A lower bound worked in full for HPOPH, (4e, 3o)

The model geometry is planar C2v, with these bond lengths in Å: each P–O 1.63; P1–H1, P2–H2 1.44. Angles: P2–O–P1 149°, H1–P1–O 97°. Dihedral: P2–O–P1–H1 0°. H is the Coulomb Hamiltonian of 4 electrons in the 3 natural orbitals of a ¹A₁ CASSCF/cc-pVDZ solution, with 18 inner orbitals (9 a₁, 1 a₂, 1 b₁, 7 b₂) kept full.

Orbitals (C2v labels; main atomic weights):
1 (b₁): π(P–O); O 2p 85%, P 3p 14%
2 (a₂): nonbonding π; P 3p 100%
3 (b₁): π*(P–O); P 3p 85%, O 2p 13%

With E_pq = Σ_σ a†_pσ a_qσ, and leaving out the constant energy of the nuclei and inner orbitals, H = Σ h_pq E_pq + ½ Σ (pq|rs)(E_pq E_rs − δ_qr E_ps). The integrals below, rounded to whole millihartrees (mEh), define this finite model, whose lower bounds say nothing about the continuum. Those not related to them by permutation symmetry are zero.
h₁₁ = −1771, h₂₂ = −1072, h₃₃ = −1059, h₁₃ = −142
(11|11) = 637, (22|22) = 291, (33|33) = 295, (11|22) = 278, (11|33) = 321, (22|33) = 288
(12|12) = 22, (13|13) = 55, (23|23) = 121
(11|13) = 133, (12|23) = −46, (13|22) = −7, (13|33) = 13

Enclose its lowest singlet energy E by a trial state and a certificate short enough to check.

Energy bounds are rounded outwards (lower ones down, upper ones up), and floors on eigenvalues are rounded down. Gaps come from the printed energies.

The determinant Φ with occupations |220⟩ has E₀ = 2h₁₁ + 2h₂₂ + (11|11) + (22|22) + 4(11|22) − 2(12|12) = −3690. These orthogonal functions have its spin:
E₃₂²Φ/2, with coupling to Φ (23|23) = 121, lies −2h₂₂ + 2h₃₃ − (22|22) + (33|33) − 4(11|22) + 4(11|33) + 2(12|12) − 2(13|13) = 136 above it
E₃₁²Φ/2, with coupling to Φ (13|13) = 55, lies −2h₁₁ + 2h₃₃ − (11|11) + (33|33) − 4(11|22) + 4(22|33) + 2(12|12) − 2(23|23) = 924 above it
On Φ and these, H − E₀ has the lower triangle [0; 121, 136; 55, 22, 924]. The coefficients 1, −0.58, −0.04 give E ≤ −3690 − 96.5104/1.338 ≤ −3762.13. Full CI, which is numerically exact, gives E ≤ −3762.137, so the correlation energy E₀ − E is 72.137 mEh.

On 4 electrons, H is a sum over pairs of K = (h + h′)/3 + v, where h and h′ act on the pair's two electrons and v is their repulsion. A singlet has on average 3 singlet and 3 triplet pairs. Each costs at least K's lowest eigenvalue for its spin (the D condition). The normalized pair 11 has 2×(−1771)/3 + 637 = −543.7, and 12 has (−1771 − 1072)/3 + 278 ± 22. Here are K's blocks, as rounded lower triangles, each with a floor on its eigenvalues that was proved by exact elimination.
Singlet 11, 13, 22, 33: [−543.7; 121.2, −567.3; 22.0, −65.1, −423.7; 55.0, −48.6, 121.0, −411.0] ≥ −700.4
Singlet 12, 23: [−647.7; −100.3, −301.3] ≥ −674.7
Triplet 12, 23: [−691.7; 8.3, −543.3] ≥ −692.2
Triplet 13: at least −677.4
So E ≥ −3×700.4 − 3×692.2 = −4177.8, a gap of 576% of the correlation energy.

Holes give the Q condition. The full shell has the Fock elements F₁₁ = −1771 + 637 + 2×278 − 22 + 2×321 − 55 = −13, F₂₂ = −1072 + 291 + 2×278 − 22 + 2×288 − 121 = 208, F₃₃ = −1059 + 295 + 2×321 − 55 + 2×288 − 121 = 278 and F₁₃ = 36, and the energy tr(h + F) = −3429. Its 2 holes have −F for h and the same repulsion, and form one singlet pair.
Singlet 11, 13, 22, 33: [663.00; 137.18, 111.00; 22.00, −65.05, −125.00; 55.00, −32.53, 121.00, −261.00] ≥ −333.14
Singlet 12, 23: [105.00; −89.00, −77.00] ≥ −113.29
So E ≥ −3429 − 333.14 = −3762.14, which is exact but for rounding, since any state of one pair is allowed.